LiBe⁶⁺ at a bond length of 1.5, 4dπ state: a lower bound for an excited state, by cutting at its nodes

An electron moves around two fixed nuclei on the z axis: A, of charge 4, at z = −0.75, and B, of charge 3, at z = 0.75. Its distances are a from A and b from B. In atomic units, without the constant Coulomb energy between A and B,
  H = −∇²/2 + V, with V = −4/a − 3/b.
Use the prolate spheroidal coordinates λ = 2(a + b)/3 and μ = 2(a − b)/3, and let p = λ² − μ², so that λ ≥ 1, −1 ≤ μ ≤ 1 and V = 4μ/(3p) − 28λ/(3p). The eigenfunctions with angular momentum 1 about the axis can be taken to be (x + iy) times a function of λ times a function of μ. E is the energy of the one with one node in λ and one node in μ, named here by its united-atom limit. Numerically, E ≈ −1.53450 (computed). The task is to prove E ≥ −1.535 without a basis set.

With the factor x + iy taken out, 1.125p(H + 1.535) acts as the sum of
  L = −(λ² − 1)∂²/∂λ² − 4λ∂/∂λ + 1.726875λ² − 10.5λ and
  M = −(1 − μ²)∂²/∂μ² + 4μ∂/∂μ + 1.5μ − 1.726875μ².
Let F be L's eigenvalue with one node, and G be M's with one node. If −1.535 is replaced by a higher energy, F + G falls, because p > 0, and it vanishes at E. So the claim is that F + G ≥ 0. Numerically F ≈ −3.29092 and G ≈ 3.29538, so the two lower bounds can afford to lose 0.00446 between them.

To bound an eigenvalue with n nodes, cut the range at any n points. Vanishing there is n conditions, so by the min–max principle the eigenvalue is at least the lowest of the pieces' own lowest eigenvalues, for functions that vanish at the cuts. Nothing is lost if the cuts are at the true nodes. By Barta's inequality, a piece's lowest eigenvalue is at least the infimum of w = Lφ/φ, or Mφ/φ, for any smooth φ that is positive inside it. Take φ to be exp(−S) times a factor that vanishes at the cuts, with separate coefficients in S on each piece. Each round works on one variable, and first tries moving its cuts, if any are free to move. If there are none, or that wins back too little of the loss, it adds a term instead. The terms to try are drawn at random from a short list, with some constants sized from the computed mean of λ on its outermost piece. They are judged by the total over the pieces, since moving the cuts can share out a gain. Optimized values are only computed. The losses come from the printed numbers, as does the final percentage, which is rounded up.

A hydrogen-like 4d orbital with this energy has its radial node at r ≈ 1.71. At that distance from the axis in the midplane, λ = √(1 + 16r²/9), so first cut at λ = 2.5.
On 1 ≤ λ ≤ 2.5, with φ = (2.5 − λ) exp(−αλ),
  w = −α²(λ² − 1) + (4α − 10.5)λ + 1.726875λ² − 2α(λ² − 1)/(2.5 − λ) + 4λ/(2.5 − λ).
The best choice is α ≈ 0.799, for which inf w ≈ −3.92.
On λ ≥ 2.5, with φ = (λ − 2.5) exp(−αλ),
  w = −α²(λ² − 1) + (4α − 10.5)λ + 1.726875λ² + 2α(λ² − 1)/(λ − 2.5) − 4λ/(λ − 2.5).
The best choice is α ≈ 1.09, for which inf w ≈ −3.64.

First cut μ at the node of the united atom's spherical harmonic, μ = 0.
On −1 ≤ μ ≤ 0, with φ = −μ exp(−αμ),
  w = 2α(1 − μ²)/μ + 4 − α²(1 − μ²) + (1.5 − 4α)μ − 1.726875μ².
The best choice is α ≈ 0.000, for which inf w ≈ 0.77.
On 0 ≤ μ ≤ 1, with φ = μ exp(−αμ),
  w = 2α(1 − μ²)/μ + 4 − α²(1 − μ²) + (1.5 − 4α)μ − 1.726875μ².
The best choice is α ≈ 0.000, for which inf w ≈ 3.77.

Round 1. The bounds lose 0.63 on F and 2.5 on G, so work on G. The lowest piece is −1 ≤ μ ≤ 0. A piece's level rises as it shrinks, so adjust the cut numerically, towards equal bounds. Rounded, the new cut is at μ = −0.12, and inf w on the pieces is 2.29 and 2.37.

Round 2. The bounds lose 0.63 on F and 1.0 on G, so work on G. An attempt to move the cut gains little. The piece whose bound is furthest below its own computed level is −0.12 ≤ μ ≤ 1, where the best S is about 0.244μ, for which w is 4.0, 3.9, 3.7, 3.2 and 2.7 at μ = −0.1, 0.2, 0.4, 0.7 and 0.9. Try another term in S:
  term | inf w on each piece
  μ² | 3.131, 3.398
  ln(1 + μ²) | 3.014, 3.225
  μ³ | 3.052, 3.244
  1/(2 − μ) | 3.119, 3.292
Keep μ², which has the highest total, so that S = αμ + βμ².

Round 3. The bounds lose 0.63 on F and 0.16 on G, so work on F. An attempt to move the cut gains little. The piece whose bound is furthest below its own computed level is λ ≥ 2.5, where the best S is about 1.094λ, for which w is 10.89, −2.69, −3.37, 7.26 and 67.87 at λ = 2.6, 3.3, 4.8, 8.4 and 15.4. Try another term in S:
  term | inf w on each piece
  λ² | −3.68, −3.64
  λ³ | −3.73, −3.64
  ln(λ) | −3.61, −2.82
  ln(5 + λ) | −3.65, −3.25
  1/(5 + λ) | −3.63, −2.95
On the unbounded piece, λ² or λ³ would send w to −∞, so neither is ever used there, and the last entry in such a row is just the old bound.
Keep ln(λ), which has the highest total, so that S = αλ + β ln(λ).

Round 4. The bounds lose 0.32 on F and 0.16 on G, so work on F. The lowest piece is 1 ≤ λ ≤ 2.5. A piece's level rises as it shrinks, so adjust the cut numerically, towards equal bounds. Rounded, the new cut is at λ = 2.445, and inf w on the pieces is −3.338 and −3.339.

Round 5. The bounds lose 0.048 on F and 0.16 on G, so work on G. The lowest piece is −1 ≤ μ ≤ −0.12. A piece's level rises as it shrinks, so adjust the cut numerically, towards equal bounds. Rounded, the new cut is at μ = −0.1385, and inf w on the pieces is 3.2925 and 3.2918.

Round 6. The bounds lose 0.048 on F and 0.0036 on G, so work on F. An attempt to move the cut gains little. The piece whose bound is furthest below its own computed level is λ ≥ 2.445, where the best S is about 1.27516λ − 0.716 ln(λ), for which w is −3.167, −3.258, −3.334, −2.069 and 7.773 at λ = 2.6, 3.3, 4.7, 8.3 and 15.4. Try another term in S:
  term | inf w on each piece
  1/(1 + λ) | −3.3047, −3.3017
  λ³ | −3.3132, −3.3388
  ln(1 + λ) | −3.3006, −3.2823
Keep ln(1 + λ), which has the highest total, so that S = αλ + β ln(λ) + γ ln(1 + λ).

Round 7. The bounds lose 0.0097 on F and 0.0036 on G, so work on F. The lowest piece is 1 ≤ λ ≤ 2.445. A piece's level rises as it shrinks, so adjust the cut numerically, towards equal bounds. Rounded, the new cut is at λ = 2.4437, and inf w on the pieces is −3.2939 and −3.2936.

Round 8. The bounds lose 0.0030 on F and 0.0036 on G, so work on G. An attempt to move the cut gains little. The piece whose bound is furthest below its own computed level is −1 ≤ μ ≤ −0.1385, where the best S is about 0.25139μ − 0.112μ², for which w is 3.3103, 3.2931, 3.2977, 3.3132 and 3.3290 at μ = −0.96, −0.77, −0.57, −0.38 and −0.21. Try another term in S:
  term | inf w on each piece
  μ⁴ | 3.29786, 3.29237
  μ⁶ | 3.29613, 3.29210
  ln(1 + μ²) | 3.29823, 3.29267
  1/(2 − μ) | 3.29818, 3.29230
Keep ln(1 + μ²), which has the highest total, so that S = αμ + βμ² + γ ln(1 + μ²).

Round 9. The bounds lose 0.0030 on F and 0.0027 on G, so work on F. An attempt to move the cut gains little. The piece whose bound is furthest below its own computed level is λ ≥ 2.4437, where the best S is about 1.314106λ − 0.31227 ln(λ) − 0.7 ln(1 + λ), for which w is −3.2755, −3.2874, −3.2925, −3.2262 and −2.9791 at λ = 2.6, 3.3, 4.7, 8.3 and 15.4. Try another term in S:
  term | inf w on each piece
  λ³ | −3.29244, −3.29362
  1/(1 + λ) | −3.29223, −3.28889
  λ² | −3.29238, −3.29362
Keep 1/(1 + λ), which has the highest total, so that S = αλ + β ln(λ) + γ ln(1 + λ) + δ/(1 + λ).

Round 10. The bounds lose 0.0013 on F and 0.0027 on G, so work on G. The lowest piece is −0.1385 ≤ μ ≤ 1. A piece's level rises as it shrinks, so adjust the cut numerically, towards equal bounds. Rounded, the new cut is at μ = −0.13811, and inf w on the pieces is 3.29486 and 3.29492.

The bounds are now about −3.29223 and 3.29486, whose sum is safely positive. So it is enough to prove F ≥ −3.294 and G ≥ 3.294. On each piece, try subsets of the terms, and keep the fewest that leave room for rounding. Round their coefficients one at a time, optimizing the rest again. With these rounded coefficients, each piece's inequality is one for a polynomial on an interval, and is proved by Bernstein subdivision:
  1 ≤ λ ≤ 2.4437: φ = (2.4437 − λ) exp(−S) with S = 1.2876λ − 0.82 ln(1 + λ) + 0.8/(1 + λ) gives w ≥ −3.294
  λ ≥ 2.4437: φ = (λ − 2.4437) exp(−S) with S = 1.311λ − 0.955 ln(1 + λ) + 0.6/(1 + λ) gives w ≥ −3.294
  −1 ≤ μ ≤ −0.13811: φ = (−0.13811 − μ) exp(−S) with S = 0.2468μ − 0.102μ² − 0.02 ln(1 + μ²) gives w ≥ 3.294
  −0.13811 ≤ μ ≤ 1: φ = (0.13811 + μ) exp(−S) with S = 0.2495μ − 0.128μ² + 0.004 ln(1 + μ²) gives w ≥ 3.294
Hence F + G ≥ 0, and E ≥ −1.535, which is within 0.033% of the computed E.